Free energy of the three-state Potts ferromagnet on a two-dimensional net with coordination 6 and 8

The infinite net has sites A, B and C in each cell (x,y). The bonds are A–A(0,1), A–B, A–C, A–C(0,−1), A–C(1,−1), B–B(0,1), B–C, B–C(1,0), B–C(1,−1), C–C(0,1) and their translates, where a bare letter means cell 0. Each site has one of the colours a, b, c, and δᵢⱼ is 1 for equal colours and 0 otherwise. The Boltzmann weight has a factor (5/3)^δᵢⱼ for each bond. Z sums these weights on a box of N sites with free boundaries. Bound p = lim (ln Z)/N, which is −βf per site.

Bounds are rounded outwards (lower ones down, upper ones up). Gaps and percentages come from the printed numbers.

Give the states a, b, c independent probabilities (13/15, 1/15, 1/15) on A and B; (14/15, 1/30, 1/30) on C. By Gibbs–Bogoliubov, p is at least any state's entropy plus its mean log weight, here 0.42044 + (241/90) ln(5/3), so p ≥ 1.7883.

Order the sites by y, then x, then letter, and write the weight as a product of one factor W per site, which depends on that site and on a few earlier ones, its shield. Summing over the last site turns its W into a number R(shield), and so on backwards, so each site multiplies Z by between min R and max R. Moving a positive factor from some sites in one W to their translates in another leaves p unchanged, and can make R more even. Each site is numbered 0, and its shield 1, 2, … is the first k of its list, but always includes those before the semicolon, with which it interacts.
A: C(1,−1), C(0,−1), A(0,−1); B(−1,0), B(0,−1), C(−1,0), A(−1,0), C(2,−1), A(1,−1)
B: A, C(1,−1), B(0,−1); B(−1,0), C(0,−1), C(2,−1), C(−1,0), A(1,−1), B(1,−1)
C: B, A, B(−1,0), C(0,−1); C(−1,0), A(−1,0), C(1,−1), C(2,−1), B(−2,0)
Shield states are listed up to permuting the colours.

With nothing moved, only the sites that interact with site 0 matter.
A: W = (5/3)^(δ₀₁ + δ₀₂ + δ₀₃), so R(aaa) = 125/27 + 2 = 179/27, R(aab) = R(aba) = R(abb) = 25/9 + 5/3 + 1 = 49/9, R(abc) = 3×5/3 = 5.
B: W = (5/3)^(δ₀₁ + δ₀₂ + δ₀₃), so R(aaa) = 125/27 + 2 = 179/27, R(aab) = R(aba) = R(abb) = 25/9 + 5/3 + 1 = 49/9, R(abc) = 3×5/3 = 5.
C: W = (5/3)^(δ₀₁ + δ₀₂ + δ₀₃ + δ₀₄), so R(aaaa) = 625/81 + 2 = 787/81, R(aaab) = R(aaba) = R(abaa) = R(abbb) = 125/27 + 5/3 + 1 = 197/27, R(aabb) = R(abab) = R(abba) = 2×25/9 + 1 = 59/9, and otherwise R = 55/9.
Hence 5 × 5 × 55/9 ≤ e^(3p) ≤ 179/27 × 179/27 × 787/81, and 1.676 ≤ p ≤ 2.019.

At k = 3, move factors from 2,3 of A to 0,2 of C; 1,2 of B to 0,1 of A; 2,3 of B to 0,3 of C; 2,4 of C to 0,2 of A; 1,2 of C to 0,1 of B and 3,4 of C to 0,2 of B.
A: W = (5/3)^(δ₀₁ + δ₀₂ + δ₀₃) · (8/9)^δ₂₃ · (7/6)^δ₀₁ · (6/5)^δ₀₂, so R(aaa) = 1400/243 + 2×8/9 = 1832/243, R(aab) = 35/9 + 5/3 + 1 = 59/9, R(aba) = 175/54 + 2 + 1 = 337/54, R(abb) = 140/81 + 80/27 + 8/9 = 452/81, R(abc) = 35/18 + 2 + 5/3 = 101/18.
B: W = (5/3)^(δ₀₁ + δ₀₂ + δ₀₃) · (6/7)^(−δ₀₁ + δ₁₂) · (7/8)^(−δ₀₂ + δ₂₃), so R(aaa) = 125/27 + 2×3/4 = 331/54, R(aab) = 200/63 + 10/7 + 6/7 = 344/63, R(aba) = 175/54 + 40/21 + 1 = 2323/378, R(abb) = 245/144 + 25/9 + 7/8 = 257/48, R(abc) = 35/18 + 40/21 + 5/3 = 695/126.
C: W = (5/3)^(δ₀₁ + δ₀₂ + δ₀₃ + δ₀₄) · (9/8)^δ₀₂ · (8/7)^(δ₀₃ − δ₃₄) · (5/6)^δ₂₄ · (6/7)^δ₁₂, so R(aaaa) = 6.200 + 2×0.625 = 7.450, R(aaab) = 7.388, R(aaba) = 5.795, R(aabb) = 2.344 + 2.381 + 0.750 = 5.475, R(aabc) = 5.740, R(abaa) = 7.145, R(abab) = 6.083, R(abac) = 6.716, R(abba) = 7.349, R(abbb) = 6.285, R(abbc) = 6.905, R(abca) = 6.558, R(abcb) = 5.580, R(abcc) = 5.877.
Hence, rounding outwards, 452/81 × 257/48 × 5.474 ≤ e^(3p) ≤ 1832/243 × 2323/378 × 7.451, and 1.699 ≤ p ≤ 1.949.

Next, arbitrary moved factors are optimized for each side separately, the lower one by a local search, which tries breaking the symmetry only up to k = 7. The upper bound is then the Markov entropy decomposition, which replaces the entropy per site by that of a site given its shield. Gaps are relative to Δ = p − 1.6662, the gain over uniformly random states, which is 0.158 at the midpoint of the best bounds.
k | shield states | p ≥ | p ≤ | gap/Δ | time
3 | 24 | 1.801 | 1.929 | 81% | 0.2 s
4 | 42 | 1.803 | 1.907 | 66% | 0.2 s
5 | 123 | 1.806 | 1.879 | 46% | 0.3 s
6 | 366 | 1.808 | 1.856 | 30% | 0.6 s
7 | 1,095 | 1.810 | 1.850 | 25% | 5 s
8 | 3,282 | 1.810 | 1.845 | 22% | 5 s
9 | 9,843 | 1.810 | 1.839 | 18% | 21 s

Adding C(−1,0) for A, C(2,−1) for B and A(−1,0) for C at k = 6 divides the gap by 1.5, while adding C(2,−1) for A, A(1,−1) for B and C(2,−1) for C at k = 8 removes 13% of it. The Bethe approximation, 1.8034, lies 4.2% of Δ below the best lower bound. At k = 6, the upper bound is 2.019 with nothing moved, no better with one-site factors, 1.862 with pairs, 1.858 with triples and 1.856 with four-site factors, as with all factors.

The local distribution that attains the k = 9 upper bound has, uncertified, ⟨δᵢⱼ⟩ = 0.660, against 0.803 in the product state. With the weight (5/3)^(δᵢⱼ) changed to w^(δᵢⱼ), the bounds on p are these.
w | product state ≥ | k = 6 ≥ | k = 6 ≤
6/5 | 1.301 | 1.3143 | 1.3156
4/3 | 1.418 | 1.4523 | 1.4588
3/2 | 1.549 | 1.621 | 1.646
5/3 | 1.788 | 1.808 | 1.856
2 | 2.335 | 2.3373 | 2.3471
5/2 | 3.060 | 3.06050 | 3.06136
4 | 4.621 | 4.6213187 | 4.6213260